Weighted clusters for the spin-1 bilinear-biquadratic model on a modulated face-centred cubic lattice, J = (0.5, 1), b = 1.5

Spins 1 sit on an infinite face-centred cubic lattice with a periodic pattern of couplings. Its 3D cell has four sites (A1 to A4), and A2(−1,0,−1) is A2 shifted by (−1,0,−1) cells. Each cell's 24 bonds form two symmetry classes:
class 1, J₁ = 0.5: A1–A2, A1–A2(−1,0,−1), A1–A3, A1–A3(0,1,−1), A1–A4, A1–A4(−1,1,0), A2–A3, A2–A3(1,1,0), A2–A4, A2–A4(0,1,1), A3–A4, A3–A4(−1,0,1) (making separate nets)
class 2, J₂ = 1: A1–A2(−1,0,0), A1–A2(0,0,−1), A1–A3(0,1,0), A1–A3(0,0,−1), A1–A4(−1,0,0), A1–A4(0,1,0), A2–A3(1,0,0), A2–A3(0,1,0), A2–A4(0,1,0), A2–A4(0,0,1), A3–A4(−1,0,0), A3–A4(0,0,1) (making a connected net)
H = Σ J [Sᵢ·Sⱼ + b (Sᵢ·Sⱼ)²] counts each bond once, with b = 1.5 and ħ = 1. Bound the ground-state energy per site, e.

Bounds are rounded outwards (lower ones down, upper ones up), and a tiny safety margin can shift even round values. Gaps and percentages come from the printed numbers.

Let c₁, c₂ be the means of ⟨S·S⟩ over each class and q₁, q₂ those of ⟨(S·S)²⟩ over each class. Then e = 1.5 c₁ + 3c₂ + 2.25 q₁ + 4.5 q₂. One bond has S·S = −2, −1, 1 at total spin 0, 1, 2, with levels 2, 0.25, 1.25 in class 1; 4, 0.5, 2.5 in class 2. Term by term, e ≥ 3 × 0.25 + 3 × 0.5 = 2.2500.

Any state bounds e from above. These repeat a unit along the given cell vectors, perhaps with commuting or disjoint gates on top, so that interval arithmetic can evaluate them on the infinite lattice.
optimized unit | repeated by | e ≤
four unentangled spins | (1,0,0) (0,1,0) (0,0,1) | 7.5 + 10⁻⁶
two 10-site clusters | (2,2,−1) (1,0,1) (0,1,1) | 7.3317
two 10-site clusters joined by six 3-site and one 2-site gate | (2,2,−1) (1,0,1) (0,1,1) | 7.2569

For Anderson's cluster bound, spread one cell's total couplings, 6 for c₁, 12 for c₂, 9 for q₁ and 18 for q₂, over the matching terms in a cluster, to make an operator W. Averaged over its symmetry copies, ⟨W⟩ = 4e in the ground state, so e ≥ λ/4 for its lowest eigenvalue λ. The weights can be tuned, and other terms added with weights that cancel over equivalent places, since neither changes that average. These are six of 42 clusters tried with tuned weights, each the best trade-off of bound and simplicity in its size range, except V, picked as a weaker contrast:
I, a tetrahedron: A1, A3, A2(−1,0,0), A4(−1,0,0)
II, a class-2 bond with three of its 18 neighbours: A1, A2(−1,0,0), A3, A4(−1,0,0), A3(0,1,0)
III, A1 with six of its twelve neighbours: A1, A3(0,0,−1), A4(−1,0,0), A3, A4, A2(−1,0,0), A2(0,0,−1)
IV, A1 with seven of its twelve neighbours: A1, A2(−1,0,−1), A3(0,0,−1), A4(−1,0,0), A3, A4, A2(−1,0,0), A2(0,0,−1)
V, a class-1 tetrahedron with three of its 24 neighbours and one further site: A1, A2, A3, A4, A1(0,−1,0), A3(0,0,−1), A4(−1,0,0), A2(−1,−1,−1)
VI, a class-1 tetrahedron with six of its 24 neighbours: A1, A2, A3, A4, A1(1,0,0), A1(0,0,1), A3(1,0,0), A3(0,1,0), A4(0,1,0), A4(0,0,1)

The table has certified lower bounds on e, with the number of free weights in brackets. The gap is from a row's best bound to the best trial state's energy, relative to 1.7431, that state's depth below the infinite-temperature energy 9.
cluster | sites | bonds by class | equal weights | tuned weights | added pair terms | added four-site terms | gap | seconds
I | 4 | 2+4 | 5.6249 | none free | none free | none free | 94% | <0.1
II | 5 | 3+5 | 5.3049 | 5.7058 (12) | none free | 5.7194 (14) | 88% | 0.1
III | 7 | 6+8 | 5.7011 | 6.0355 (12) | none free | 6.0398 (19) | 70% | 0.8
IV | 8 | 7+10 | 5.6481 | 6.2084 (16) | 6.2093 (20) | 6.2299 (53) | 59% | 4
V | 8 | 12+6 | 4.8101 | 4.9335 (2) | none free | none free | 133% | 0.6
VI | 10 | 12+12 | 5.8484 | 6.4363 (8) | none free | not run | 47% | 24
On VI, tuned weights close 42% of the gap from 5.8484 and added pair terms none. The 7 sites of III beat the 8 of V by 1.1063.

Number the sites of VI from 1 to 10. Each row's terms share its weight evenly.
for | terms | equal weight | mean in a ground state of that W | tuned weight
c₁ | 1–2, 2–3, 2–4 | 1.5 | −0.092 | 4.16
c₁ | 1–3, 1–4, 3–4 | 1.5 | −0.248 | 0.36
c₁ | 5–7, 6–10, 8–9 | 1.5 | −0.463 | 1.21
c₁ | 5–9, 6–8, 7–10 | 1.5 | −0.224 | 0.27
c₂ | 1–8, 1–9, 3–6, 3–10, 4–5, 4–7 | 6 | −0.717 | 2.7
c₂ | 2–5, 2–6, 2–7, 2–8, 2–9, 2–10 | 6 | −0.318 | 9.3
q₁ | 1–2, 2–3, 2–4 | 2.25 | 1.359 | 5.36
q₁ | 1–3, 1–4, 3–4 | 2.25 | 1.174 | 0.53
q₁ | 5–7, 6–10, 8–9 | 2.25 | 1.200 | 2.77
q₁ | 5–9, 6–8, 7–10 | 2.25 | 1.155 | 0.34
q₂ | 1–8, 1–9, 3–6, 3–10, 4–5, 4–7 | 9 | 1.051 | 5.73
q₂ | 2–5, 2–6, 2–7, 2–8, 2–9, 2–10 | 9 | 1.187 | 12.27
Equal weights let c₂ be −0.717 on 1–8 but −0.318 on the equivalent 2–5. Tuning gives these two terms the weights 0.45 and 1.6, and both means become −0.357 in a mixture of the tuned W's lowest states. For total Sᶻ = 0, 1, 2, 3, 4, W's lowest levels are 25.7444, 25.7444, 25.7444, 25.7493, 25.7493, and no other sector goes below the least of them. With these rounded weights, interval Cholesky factorization proves W ≥ 25.7443, so e ≥ 6.4360. The table's 6.4363 comes from a separate certificate, with the weights tuned to seven decimals.

The best lower bound is the table's entry for VI with tuned weights, whose certificate isn't printed. So 6.4363 ≤ e ≤ 7.2569, which is 0.2431 to 1.0637 below the unentangled state's 7.5.
uncertified mean | optimum of cluster VI | best trial state | difference × coefficient in e
c₁ | −0.2579 | −0.0404 | 0.3263
c₂ | −0.3572 | −0.1489 | 0.6249
q₁ | 1.2049 | 1.1587 | −0.1040
q₂ | 1.1520 | 1.1460 | −0.0270
The last column adds up to 0.8202, which differs from cluster VI's gap of 0.8206 owing to rounding.

Retuning cluster IV, without added terms, at other values of b gives these bounds, beside its uncertified means:
b | e ≥ | c₁ | c₂ | q₁ | q₂
0 | −2.4367 | 0.20 | −0.91 | 1.24 | 2.00
0.5 | 0.7857 | −0.32 | −0.53 | 1.33 | 1.24
1 | 3.5457 | −0.26 | −0.48 | 1.25 | 1.17
2 | 8.8333 | −0.22 | −0.42 | 1.20 | 1.14
2.5 | 11.4298 | −0.20 | −0.40 | 1.18 | 1.13
3.5 | 16.5776 | −0.18 | −0.36 | 1.17 | 1.12
Used as a trial state at another b, the original ground state has energy e + (1.5 q₁ + 3q₂)(b − 1.5), which can't be below that row's bound. Since e ≤ 7.2569, b = 3.5 gives 1.5 q₁ + 3q₂ ≥ (16.5776 − 7.2569)/2 ≥ 4.660 and b = 0 gives 1.5 q₁ + 3q₂ ≤ (−2.4367 − 7.2569)/(−1.5) ≤ 6.463.